A wire network of four cells at flux 1/3 per square

1 1 · ·
1 1 1 ·
1 1 1 ·
2 3 1 4

Equal digits mark the unit squares of one cell, and thin wires follow the cells' outlines. With f = 1/3 flux quanta per square, bound the lowest eigenvalue λ of (−i d/ds − a)², where a is the vector potential along a wire and junctions are Kirchhoff. In a superconductor, λ sets the Little–Parks shift of Tc.

Bounds are rounded outwards (lower ones down, upper ones up). Percentages come from the printed bounds.

From the picture's lower left corner, the junctions are at A(0, 1), B(1, 1), C(3, 1), D(1, 0), E(2, 0), F(3, 0). A ring of length P whose flux is δ from an integer costs at least (2πδ/P)². Share out each wire's kinetic energy among rings:

cells enclosed | wires | P | flux | level | share | share×level ≥
2 | AB AD BD | 4 | 1/3 | π²/36 | 1/4 | 0.0685
3 | BD BE DE | 4 | 1/3 | π²/36 | 1/4 | 0.0685
4 | CF CF′ | 4 | 1/3 | π²/36 | 1/4 | 0.0685
1, 4 | AB AC BE CF′ EF | 16 | 10/3 | π²/576 | 1/4 | 0.0042
1, 2, 3 | AC AD CF DE EF | 14 | 11/3 | π²/441 | 3/4 | 0.0167

No wire's shares may exceed 1 in all, and each wire collects share×level from every ring through it. The phase θ is for later.

wire | cells beside it | ℓ | θ = 2πf∫x dy | share used | cost per probability
AB | 1, 2 | 1 | 0 | 1/2 | 0.0685 + 0.0042 = 0.0727
AC | 1 | 9 | −16π/3 | 1 | 0.0042 + 0.0167 = 0.0209
AD | 2 | 2 | 0 | 1 | 0.0685 + 0.0167 = 0.0852
BD | 2, 3 | 1 | −2π/3 | 1/2 | 0.0685 + 0.0685 = 0.1370
BE | 1, 3 | 2 | −4π/3 | 1/2 | 0.0685 + 0.0042 = 0.0727
CF | 1, 4 | 1 | −2π | 1 | 0.0685 + 0.0167 = 0.0852
CF′ | 4 | 3 | −8π/3 | 1/2 | 0.0685 + 0.0042 = 0.0727
DE | 3 | 1 | 0 | 1 | 0.0685 + 0.0167 = 0.0852
EF | 1 | 1 | 0 | 1 | 0.0042 + 0.0167 = 0.0209

The cheapest wire bounds the whole, so λ ≥ 0.0209, set by AC and EF. From above, London's trial state has constant modulus. If its phase winds (3, 0, 0, 0) times around the cells, its loop currents 2πj obey Kirchhoff's equations, with lengths as resistances and winding − flux as the source:

14j₁ − j₂ − 2j₃ − j₄ = 3 − 3
−j₁ + 4j₂ − j₃ = −1/3
−2j₁ − j₂ + 4j₃ = −1/3
−j₁ + 4j₄ = −1/3

Thus j = (−25, −91, −96, −67)/729, and Σj×(right side) = 254/2187. Times 4π², over the total length 21, this gives λ ≤ 0.2184. The windings (4, 0, 0, 0) give the next-lowest value, 0.2442.

Solving on each wire gives an exact count. The levels below k² number Σ⌊kℓ/π⌋ plus the negative pivots of the Hermitian matrix with diagonal Σ cot kℓ and off-diagonals −Σexp(iθ)/sin kℓ.

Here every kℓ is below π, so only the pivots count.

k | pivots, A to F | count
0.2761 | 3.86, 5.19, 1.99, 5.01, 6.70, 0.0025 | 0
0.2762 | 3.85, 5.19, 1.98, 5.00, 6.70, −0.033 | 1

The count gives 0.076231 ≤ λ ≤ 0.076287. The rings reach 27% of that upper bound, and London's exceeds it by 186%.

The three methods at this and other fields:

flux f | rings' bound, best shares | λ | London's bound | windings
1/20 | 0.0215 | 0.0335 to 0.0336 | 0.0411 | (1, 0, 0, 0)
1/10 | 0.00533 | 0.0160 to 0.0161 | 0.0174 | (1, 0, 0, 0)
1/5 | 0.0213 | 0.0494 to 0.0495 | 0.0694 | (2, 0, 0, 0)
3/10 | 0.0240 | 0.0720 to 0.0721 | 0.156 | (3, 0, 0, 0)
1/3 | 0.0219 | 0.076231 to 0.076287 | 0.219 | (3, 0, 0, 0)
2/5 | 0.0316 | 0.0806 to 0.0807 | 0.278 | (4, 0, 0, 0)
1/2 | 0.0494 | 0.0825 to 0.0826 | 0.318 | (4, 0, 1, 1)